Completing the square for He₂H⁴⁺ as an evenly spaced chain

Nuclei 1–3, of charges 2, 1, 2, are fixed on the z axis at 0, 0.8 and 1.6. An electron in ℝ³, at distances r₁, r₂, r₃ from them, has H = −½Δ − 2/r₁ − 1/r₂ − 2/r₃ in atomic units. We bound its ground energy E from below by an inequality that holds point by point.

Bounds are rounded outwards (lower ones down, upper ones up), and the proved floor on W also leaves a small margin. Gaps, and the percentages of them closed, come from the printed numbers.

For any real vector field F, ‖∇ψ + Fψ‖² ≥ 0 shows that E is at least the infimum of W = V + ½div F − ½|F|², V being H's potential. With unit vectors uᵢ pointing away from the nuclei, div uᵢ = 2/rᵢ. So F = 2u₁ + u₂ + 2u₃ cancels V exactly, but reaches |F| = 5 far away and proves only E ≥ −12.5.

The point group D∞h makes the sites within {1,3} equivalent. The distances are
site | to 1 | to 2 | to 3
1 | 0 | 0.8 | 1.6
2 | 0.8 | 0 | 0.8

Keep those cusps but let F = Σ fᵢuᵢ weaken with tᵢ = rᵢ/(rᵢ + 0.8). Then V + ½div F = Σ [(fᵢ − Zᵢ)/rᵢ + ½uᵢ·∇fᵢ], Zᵢ being the charges. Tuning the coefficients, and then searching among round ones nearby, gives
f₁ = 2 − t₁ − 3t₁² + t₁t₂ + 1.5t₁t₃,
f₂ = 1 − 3t₂ − 1.5t₂² + 2.5t₂(t₁+t₃),
and the others by symmetry. Far away every t is 1, so Σ fᵢ = 2×0.5 + 1.5 = 2.5 and W = −3.125. At some nearer points, in floating point, with W from the two rounded columns before it:
point | all tᵢ | all fᵢ | V + ½div F | ½F² | W
midway 1–2 | 0.33 0.33 0.60 | 1.74 0.61 0.82 | −4.299 | 0.049 | −4.348
0.8 beyond 1, seen from the centroid | 0.50 0.67 0.75 | 1.65 0.42 0.63 | −1.398 | 3.611 | −5.009
At a nucleus W stays finite, but can depend on the direction of approach: −4.01 ± 0.82 at 1 and −4.88 at 2. The lowest value that a search finds is −5.240, at the distances 0.48, 0.95, 1.7 from the nuclei. Points prove nothing between them, so interval arithmetic covers space, up to symmetry, with about 1000 boxes, and proves W ≥ −5.25 in all of them and beyond. Hence E ≥ −5.25.

W is concave in the coefficients, so tuning them is a convex problem. The proved floors below come from unrounded coefficients, tuned with a penalty on their size and a margin far away to spare boxes; the last column is the optimum without those, on sample points and uncertified. If ten million boxes give no proof, the penalty is raised, and the table counts only the last try. Gaps are measured from the top of −5.0246 ≤ E ≤ −5.0218, which 20 Sturmian shells give in 0.2 s.
terms in fᵢ | coefficients | E ≥ | gap/(−E) | boxes | time | optimum
tᵢ | 2 | −7.17 | 43% | 800 | 0.5 s | −7.14
up to tᵢ² | 4 | −5.58 | 11% | 5000 | 0.5 s | −5.57
up to tᵢ⁴ | 8 | −5.44 | 8.3% | 80000 | 0.7 s | −5.43
up to tᵢ², tᵢtⱼ | 7 | −5.15 | 2.6% | 8000 | 0.6 s | −5.14
up to tᵢ³, tᵢtⱼ | 9 | −5.056 | 0.68% | 70000 | 0.9 s | −5.055
up to tᵢ⁴, tᵢtⱼ, tᵢ²tⱼ, tᵢtⱼ² | 17 | −5.0332 | 0.23% | 100000 | 1.5 s | −5.0311

From the optimum −5.57, two more powers of tᵢ close 26% of the gap, and the products tᵢtⱼ instead close 78%. Leaving out one product and its symmetric partners lowers the optimum −5.14 to −5.21 for t₁t₂ (0.8 apart), but widens the fourth row's optimal gap by under a fifth for t₁t₃ (1.6 apart).